Raising a 2-RDM bound without knowing the answer: the valence electrons of MgAs at 3.10 Å

MgAs, with its nuclei 3.10 Å apart along z. We keep 7 electrons in 8 atom-centred combinations of ROHF/def2-TZVP orbitals of the doublet, and freeze the other 38. They are 1 = s(As), 2 = s(Mg), 3 = p(As→Mg), 4 = px(As), 5 = py(As), 6 = pz(Mg), 7 = py(Mg), 8 = px(Mg).

H = Σ h_pq E_pq + ½ Σ (pq|rs)(E_pq E_rs − δ_qr E_ps), where E_pq = a_p†a_q + b_p†b_q, and a and b annihilate up and down electrons. Our bounds are for this finite model, defined by these rounded integrals, with h_pq = h_qp, (pq|rs) = (qp|rs) = (rs|pq) and all others zero. Repulsion integrals under 3 were replaced by their mean field. All energies are in millihartree.
h11 = −2532, h22 = −1389, h33 = −2093, h44 = −2022, h55 = −2038, h66 = −1183, h77 = −1143, h88 = −1146, h12 = −31, h13 = −101, h16 = −143, h23 = −30, h26 = −191, h36 = −118, h48 = −31, h57 = −30
(11|11) = 453, (11|22) = 170, (11|33) = 406, (11|44) = 389, (11|55) = 394, (11|66) = 161, (11|77) = 150, (11|88) = 151, (22|22) = 297, (22|33) = 180, (22|44) = 167, (22|55) = 167, (22|66) = 262, (22|77) = 262, (22|88) = 262, (33|33) = 408, (33|44) = 347, (33|55) = 351, (33|66) = 170, (33|77) = 156, (33|88) = 156, (44|44) = 375, (44|55) = 337, (44|66) = 158, (44|77) = 148, (44|88) = 152, (55|55) = 387, (55|66) = 158, (55|77) = 151, (55|88) = 148, (66|66) = 262, (66|77) = 231, (66|88) = 231, (77|77) = 259, (77|88) = 229, (88|88) = 258
(13|13) = 84, (14|14) = 82, (15|15) = 83, (16|16) = 3, (23|23) = 4, (26|26) = 53, (27|27) = 57, (28|28) = 57, (34|34) = 23, (35|35) = 23, (36|36) = 7, (45|45) = 21, (46|46) = 4, (56|56) = 3, (67|67) = 15, (68|68) = 15, (78|78) = 15
(11|16) = 17, (11|23) = −14, (11|26) = 40, (11|36) = 4, (22|12) = −9, (22|13) = 29, (22|16) = −10, (22|23) = 9, (22|26) = 11, (22|36) = 11, (33|13) = 17, (33|16) = 17, (33|23) = −9, (33|26) = 46, (33|36) = 10, (44|13) = 10, (44|16) = 15, (44|23) = −9, (44|26) = 38, (44|36) = 7, (55|13) = 10, (55|16) = 15, (55|23) = −9, (55|26) = 39, (55|36) = 7, (66|12) = −4, (66|13) = 27, (66|16) = −11, (66|23) = 11, (66|26) = −11, (66|36) = 7, (77|12) = −7, (77|13) = 22, (77|16) = −9, (77|23) = 7, (77|36) = 7, (88|12) = −7, (88|13) = 23, (88|16) = −9, (88|23) = 7, (88|36) = 7
(12|13) = −8, (12|26) = −4, (13|16) = −4, (13|23) = 10, (13|26) = 10, (13|36) = 15, (13|48) = 4, (13|57) = 4, (14|18) = −4, (14|24) = 3, (14|28) = 9, (14|34) = 5, (14|38) = 3, (14|46) = 10, (14|68) = 5, (15|17) = −4, (15|27) = 9, (15|35) = 6, (15|37) = 3, (15|56) = 10, (15|67) = 5, (16|26) = 6, (17|27) = −3, (18|28) = −3, (23|36) = 4, (24|68) = 3, (26|36) = 12, (26|48) = 6, (26|57) = 5, (27|35) = 5, (27|56) = 7, (28|34) = 5, (28|46) = 8, (34|68) = 3, (35|67) = 3

We want a good lower bound on the energy E of the lowest doublet, and will compare with a trial state only at the end. The variational 2-RDM (two-electron reduced density matrix) lower bound, or bootstrap, is a semidefinite program. Its unknowns are the one- and two-body moments (expectation values), and it minimizes ⟨H⟩ under conditions that the true state meets. The moments that it finds, the minimizer, need not be those of any state. They can be taken real, and averaged over spin rotations and the changes of orbitals' signs that leave H unchanged. For an open shell, averaging over rotations makes the program smaller but the bound weaker. We start with the sum rules ⟨N⟩ = 7, ⟨E_pq N⟩ = 7⟨E_pq⟩ and ⟨S²⟩ = ¾, and with ⟨O†O⟩ ≥ 0 for every O that removes two electrons (the P condition), adds two (Q) or moves one (G). At each step we try further conditions, going on to larger ones, up to a limit, if none gains much. We shortlist them by their results, and from that list keep the cheapest that gains at least three quarters as much as the best.

For orbital 1, say, α1 = a1†a1, β1 = b1†b1, α1′ = 1 − α1, n1 = E11, q1 = n1 − 1, S1 is its spin, and s1 projects on single occupation. Numbers are computed in floating point unless they are called proved. Proved bounds are rounded outwards. Unproved energies and gains can be off by 1 in their last digit, as we round them so that they add up. Working uses the printed numbers, an expectation value given without working uses the unrounded moments, and a 0 may be a small number rounded.

Step 1. P, Q and G give −8572.677. We show a few of the moments, rounded, in units of 10⁻⁴.
moment | meaning | minimizer
q6 | excess electrons in pz(Mg) | −5993
q2 | excess electrons in s(Mg) | 2842
n8 | electrons in px(Mg) | 1202
q2q6 | excess electrons in s(Mg) times excess electrons in pz(Mg) | −3088
q2q3 | excess electrons in s(Mg) times excess electrons in p(As→Mg) | −1781
q2q4 | excess electrons in s(Mg) times excess electrons in px(As) | 1027
S2·S3 | spin correlation of s(Mg) and p(As→Mg) | −3001
S2·S5 | spin correlation of s(Mg) and py(As) | −2572
S2·S4 | spin correlation of s(Mg) and px(As) | −2527
E32 | an electron from s(Mg) to p(As→Mg) | 5653
E63 | an electron from p(As→Mg) to pz(Mg) | 3591
E61 | an electron from s(As) to pz(Mg) | 3245

Erdahl's T2 condition is ⟨O†O + OO†⟩ ≥ 0 for any sum O of products of a creator followed by two annihilators. The three-body terms cancel. The negative eigenvalues of the whole T2 matrix, over spin orbitals, add up to −31444 in those units, with most weight on products of the orbitals 2†25 (4%), 2†24 (4%), 2†23 (3%) and 8†58 (1%).

To find the numbered tests, we scan thousands of simple inequalities at the minimizer, and pick a few that it breaks, favouring short ones with a large estimated gain.

(1) While s(Mg) holds one electron, the other orbitals have spin 0 or 1, to make ½ in all. Then S2·S = ½(S² + S2² − (S − S2)²) is ¾ or −¼. So S2·S ≥ −¼ s2.
⟨S2·S⟩ = ⟨¾ s2 + S1·S2 + S2·S3 + S2·S4 + S2·S5 + S2·S6 + S2·S7 + S2·S8⟩ = ¾(5870) + (−36) + (−3001) + (−2527) + (−2572) + 379 + 93 + 118 = −3143.5
⟨¼ s2 + S2·S⟩ = ¼(5870) + (−3143.5) = −1676, which is impossible.

(2) Let T = S2 + S8, the spin of s(Mg) and px(Mg), and R = S − T. They must couple to spin ½, so T·S = ½(S² + T² − R²) is 0 if T² = 0, and otherwise has these ranges: T² = ¾, −¼ to ¾; T² = 2, −½ to 1. So T² + 3 T·S ≥ 0.
⟨T²⟩ = ⟨¾ s2 + ¾ s8 + 2 S2·S8⟩ = ¾(5870) + ¾(860) + 2(118) = 5283.5
⟨T·R⟩ = ⟨S1·S2 + S2·S3 + S2·S4 + S2·S5 + S2·S6 + S2·S7 + S1·S8 + S3·S8 + S4·S8 + S5·S8 + S6·S8 + S7·S8⟩ = −36 + (−3001) + (−2527) + (−2572) + 379 + 93 + (−11) + (−192) + (−434) + (−433) + (−21) + (−4) = −8759
With T·S = T² + T·R, ⟨T² + 3 T·S⟩ = ⟨4 T² + 3 T·R⟩ = 4(5283.5) + 3(−8759) = −5143, which is impossible.

Braces limit O to some orbitals. Three sets in braces give the orbitals for each of O's three factors. Doublet or quartet limits O to that spin. We can ask that a few orbitals have a positive reduced density matrix, with only the electron numbers and spins that the other orbitals can complete. Its higher moments are new unknowns, shared with any other condition on those orbitals.
A condition's cost is its number of Lagrange multipliers: one for an equation or inequality, and r(r + 1)/2 for each spin block with r rows, which makes 6304 for P, Q and G. Its least eigenvalue is that of its matrix at the current minimizer, in the moments' units, with a row for each distinct product of operators. Its gain is the rise in the bound when we add it and solve again. A density matrix has a row for each allowed state. Higher moments are chosen to make the least eigenvalue as large as possible, even where kept conditions share them.
To search for good orbitals for a type of condition, we estimate the gains of many choices, solve with up to three of the most promising, and list the best. Other candidates may just take the orbitals of a numbered test. In all we solve with 11 conditions, and list 9.
condition | cost | least eigenvalue | gain
(1) alone | 1 | – | 2.224
(2) alone | 1 | – | 2.187
(1) for every choice of orbitals | 8 | – | 4.475
(2) for every choice of orbitals | 28 | – | 4.409
quartet T2 on {1,2,6} | 45 | −20 | 0.234
doublet T2 on {2,3}†{4,8}{5,7} | 136 | −224 | 0.225
T2 on {2,3}†{4,8}{5,7} | 172 | −224 | 0.225
density matrices of {1,2,6} and {4,5,8} | 210 | −11 | 1.078
quartet T2 on {2,3,4,5}†{2,3,4}{3,4,5,6} | 666 | −317 | 1.086
We keep (1) for every choice of orbitals, and the bound rises to −8568.202.

Step 2. From here on we mostly pick moments that have changed a lot, or that a test below depends on.
moment | meaning | last minimizer | minimizer
q2q3 | excess electrons in s(Mg) times excess electrons in p(As→Mg) | −1781 | −1867
q3q6 | excess electrons in p(As→Mg) times excess electrons in pz(Mg) | −670 | −876
S3·S4 | spin correlation of p(As→Mg) and px(As) | 907 | 256
S3·S5 | spin correlation of p(As→Mg) and py(As) | 791 | 202
E32 | an electron from s(Mg) to p(As→Mg) | 5653 | 6234

T1 is like T2, but for products of three annihilators. The negative eigenvalues of T1 add up to −5719, led by 236 (13%), 238 (9%), 237 (9%) and 223 (5%). Those of T2 add up to −26392, led by 2†23 (2%), 8†58 (2%), 2†24 (2%) and 3†23 (2%).

(3) X = α2 + α3 + α6 − α1′ − 1 takes integer values, so X(X − 1) ≥ 0.
⟨½X(X − 1)⟩ = ⟨1 + 2 α1′ − α2 − α3 − α6 − α1′α2 − α1′α3 − α1′α6 + α2α3 + α2α6 + α3α6⟩ = 10000 + 2(430) − 6259 − 5474 − 1978 − 258 − 311 − 386 + 1899 + 1057 + 750 = −100, which is impossible.

We solve with 12 conditions, and list 8.
condition | cost | least eigenvalue | gain
(3) alone | 1 | – | 0.171
(2) for every choice of orbitals | 28 | – | 0.265
quartet T2 on {2,3,5}†{2,4,5}{3,4,5} | 171 | −203 | 0.231
T1 on {1,2,3,6} | 220 | −138 | 0.703
quartet T2 on {1,2,3,6} | 300 | −114 | 1.046
density matrices of {1,2,6}, {2,5,7}, {4,5,7} and {4,5,8} | 420 | −12 | 2.886
T2 on {4,5,7,8}†{4,8}{5,7} | 664 | −123 | 0.487
density matrix of {1,2,3,6} | 944 | −3.5 | 3.226
The last addition has cut the gain of (2) for every choice of orbitals from 4.409 to 0.265. We keep the density matrices of {1,2,6}, {2,5,7}, {4,5,7} and {4,5,8}, and the bound rises to −8565.316.

Step 3.
moment | meaning | last minimizer | minimizer
s5 | py(As) singly occupied | 9318 | 8863
S3·S6 | spin correlation of p(As→Mg) and pz(Mg) | −770 | −851
S3·S7 | spin correlation of p(As→Mg) and py(Mg) | −170 | −285
S5·S8 | spin correlation of py(As) and px(Mg) | −509 | −272
E54² | a pair from px(As) to py(As) | 9 | −317

The negative eigenvalues of T1 add up to −4474, led by 236 (14%), 238 (10%), 237 (8%) and 223 (5%). Those of T2 add up to −21141, led by 2†23 (3%), 3†23 (3%), 2†24 (2%) and 6†36 (2%).

(4) This tests the amplitude for moving an electron from s(As) to s(Mg) with the T1 operators u = a2a3a6 and v = a1a3a6, writing (u,v) for ⟨u†v + vu†⟩.
(u,u) = ⟨α2α3α6 + α2′α3′α6′⟩ = ⟨1 − α2 − α3 − α6 + α2α3 + α2α6 + α3α6⟩ = 10000 − 6281 − 5481 − 1969 + 1953 + 1047 + 728 = −3, which is already impossible
(v,v) = ⟨α1α3α6 + α1′α3′α6′⟩ = ⟨α1′ − α1′α3 − α1′α6 + α3α6⟩ = 423 − 296 − 364 + 728 = 491
(u,v) = ⟨−a2†a1 + a2†a1α3 + a2†a1α6⟩ = −344 + 409 + 193 = 258
For O = 2u − v, (O,O) = 4(−3) + 491 − 4(258) = −553, which is impossible.

(5) X = α2 + α3 + α6 + α7 − α1′ − 1 takes integer values, so X(X − 1) ≥ 0.
⟨½X(X − 1)⟩ = ⟨1 + 2 α1′ − α2 − α3 − α6 − α7 − α1′α2 − α1′α3 − α1′α6 − α1′α7 + α2α3 + α2α6 + α2α7 + α3α6 + α3α7 + α6α7⟩ = 10000 + 2(423) − 6281 − 5481 − 1969 − 490 − 261 − 296 − 364 − 47 + 1953 + 1047 + 229 + 728 + 210 + 33 = −143, which is impossible.

We solve with 18 conditions, and list 11.
condition | cost | least eigenvalue | gain
(5) alone | 1 | – | 0.230
(4) with any coefficients | 3 | −112 | 0.259
T1 on {3}{6}{1,2} | 13 | −112 | 0.259
T2 on {2,3}†{2,3}{4,8} | 172 | −157 | 0.062
quartet T2 on {1,2,3,6} | 300 | −123 | 0.619
density matrices of {1,2,3}, {2,3,4} and {2,3,6} | 315 | −13 | 0.600
quartet T2 on {2,3,4,6,8}†{2,4,8}{3,4,8} | 465 | −178 | 0.138
density matrix of {1,2,3,6} | 944 | −3.3 | 2.684
doublet T2 on {4,5,7,8}†{4,5}{4,5,7,8} | 1176 | −87 | 0.157
T1 on {1,2,3,4,6,8} | 2695 | −142 | 1.115
T2 on {2,3,4,8}†{2,3,6}{2,4,8} | 2874 | −197 | 0.241
We keep the density matrix of {1,2,3,6}, and the bound rises to −8562.632.

Step 4.
moment | meaning | last minimizer | minimizer
s6 | pz(Mg) singly occupied | 3294 | 3184
S3·S5 | spin correlation of p(As→Mg) and py(As) | 320 | 132
S3·S6 | spin correlation of p(As→Mg) and pz(Mg) | −851 | −617
S5·S6 | spin correlation of py(As) and pz(Mg) | −1166 | −1330
E32 | an electron from s(Mg) to p(As→Mg) | 6171 | 6352

The negative eigenvalues of T1 add up to −3493, led by 238 (7%), 223 (5%), 237 (5%) and 236 (4%). Those of T2 add up to −15709, led by 2†23 (3%), 2†24 (2%), 8†28 (2%) and 3†23 (2%).

(6) Let T = S1 + S6, the spin of s(As) and pz(Mg), and R = S − T. They must couple to spin ½, so T·S = ½(S² + T² − R²) is 0 if T² = 0, and otherwise has these ranges: T² = ¾, −¼ to ¾; T² = 2, −½ to 1. So T² + 3 T·S ≥ 0.
⟨T²⟩ = ⟨¾ s1 + ¾ s6 + 2 S1·S6⟩ = ¾(697) + ¾(3184) + 2(−447) ≈ 2017
⟨T·R⟩ = ⟨S1·S2 + S1·S3 + S1·S4 + S1·S5 + S1·S7 + S1·S8 + S2·S6 + S3·S6 + S4·S6 + S5·S6 + S6·S7 + S6·S8⟩ = −29 + (−55) + 38 + 29 + (−14) + (−19) + 394 + (−617) + (−1127) + (−1330) + (−41) + (−16) = −2787
With T·S = T² + T·R, ⟨T² + 3 T·S⟩ = ⟨4 T² + 3 T·R⟩ = 4(2017) + 3(−2787) = −293, which is impossible.

T2′ extends T2 by letting each of its two squares add its own single annihilators, on any of the same orbitals, to O.
We solve with 18 conditions, and list 12. From a long list like this one we also drop some at random, but never the best of all.
condition | cost | least eigenvalue | gain
(6) alone | 1 | – | 0.164
(6) for every choice of orbitals | 28 | – | 0.164
density matrices of {1,2,4}, {1,2,5}, {1,2,7} and {2,3,4} | 420 | −9.9 | 0.063
T1 on {2,3,5,6,7} | 875 | −175 | 0.096
density matrices of {2,3,4,8} and {4,5,7,8} | 1888 | −4.2 | 2.075
T1 on {1,2,3,4,6,8} | 2695 | −118 | 0.355
T2′ on {2,3,4,8} | 2928 | −144 | 0.408
T2 on {2,3,4,7,8}†{4,5,7}{4,5,7,8} | 3315 | −130 | 0.070
T1 on {2,3,4,5,6,7,8} | 6958 | −242 | 0.666
T2 on {2,3,7}†{2,3,5,7}{2,3,4,5,6,8} | 8388 | −159 | 0.097
quartet T2 on {1,2,3,5,6,7}†{1,3,4,5,6,7,8}{2,3,4,5,6,7,8} | 14196 | −179 | 1.180
all of T1 | 15792 | −259 | 1.606
We keep the density matrices of {2,3,4,8} and {4,5,7,8}, and the bound rises to −8560.557.

Step 5.
moment | meaning | last minimizer | minimizer
q3 | excess electrons in p(As→Mg) | 651 | 1097
S2·S5 | spin correlation of s(Mg) and py(As) | −1701 | −2085
S3·S4 | spin correlation of p(As→Mg) and px(As) | 270 | 80
E62 | an electron from s(Mg) to pz(Mg) | −859 | −972
E63 | an electron from p(As→Mg) to pz(Mg) | 3413 | 3833

The negative eigenvalues of T1 add up to −2174, led by 238 (8%), 237 (5%), 227 (5%) and 223 (5%). Those of T2 add up to −8204, led by 2†23 (4%), 3†23 (3%), 7†27 (3%) and 7†37 (3%).

We solve with 5 conditions, and list 4.
condition | cost | least eigenvalue | gain
density matrices of {1,2,4}, {1,2,5}, {1,2,7} and {1,2,8} | 420 | 0.46 | 0.000
quartet T2 on {2,3,4,5,6,7}†{2,4,5,6,7,8}{3,4,5,6,7,8} | 8001 | −141 | 0.546
all of T1 | 15792 | −125 | 1.118
quartet T2 | 25200 | −155 | 2.101
We keep quartet T2, and the bound rises to −8558.456.

Step 6.
moment | meaning | last minimizer | minimizer
q4 | excess electrons in px(As) | 1313 | 752
s4 | px(As) singly occupied | 7958 | 8567
S3·S5 | spin correlation of p(As→Mg) and py(As) | 166 | −218
E62 | an electron from s(Mg) to pz(Mg) | −972 | −1077
E63 | an electron from p(As→Mg) to pz(Mg) | 3833 | 4177

The negative eigenvalues of T1 add up to −993, led by 227 (8%), 355 (6%), 448 (6%) and 223 (6%). Those of T2 add up to −2239, led by 2†55 (6%), 5†25 (4%), 3†55 (4%) and 5†35 (4%).

condition | cost | least eigenvalue | gain
all of T1 | 15792 | −112 | 0.640
T2 on {1,2,3,5,6,7} | 27531 | −184 | 0.451
We keep all of T1, and the bound rises to −8557.816.

We stop here, as the conditions' gains have become small next to their total so far.

How much is still missing? The bound has risen by 14.861, while the sum of T2's negative eigenvalues, in units of 10⁻³, has gone from −3144 to −113. But that sum can't see what T2 itself misses, so a small one doesn't mean a small gap. To know, we need an upper bound.
A configuration lists the number of electrons in each orbital. The upper bound comes from a trial state, here the lowest doublet eigenvector, at −8549.083. Its main configurations, with their weights rounded down, are 21111100 30.0%, 22111000 23.7%, 21211000 20.6%, 20211100 6.2%, 22011100 4.4%, 11211100 2.4%. So the gap was 23.594 and is now 8.733, with 63% of it closed.

These six additions cost 44252. Leaving out each addition in turn would lose 0.384, 0.046, 0.957, 1.165, 1.623 and 0.640. For comparison, P, Q and G would leave 19.366 with all of T1 at a cost of 15792, or 2.497 with all of T2′ at a cost of 164856.

For the member of the multiplet with Sz = S, which S₊ annihilates, instead of the average over rotations, P, Q and G alone would cost 18200 and leave an energy gap of 12.991.

For the conditions that we kept, the Lagrange multipliers write H as a constant plus terms with nonnegative expectation values (a sum-of-squares certificate, too long to print). Rounding them and the trial state, checking in exact arithmetic and rounding the result outwards proves −8557.816 ≤ E ≤ −8549.082.
Evaluating the certificate in the trial state shows where the remaining gap is, rounded so as to add up: 0.656 in P, 0.282 in Q, 2.548 in G, 0.708 in (1) for every choice of orbitals, 0.143 in the density matrices of {1,2,6}, {2,5,7}, {4,5,7} and {4,5,8}, 0.626 in the density matrix of {1,2,3,6}, 0.466 in the density matrices of {2,3,4,8} and {4,5,7,8}, 2.412 in quartet T2 and 0.892 in all of T1.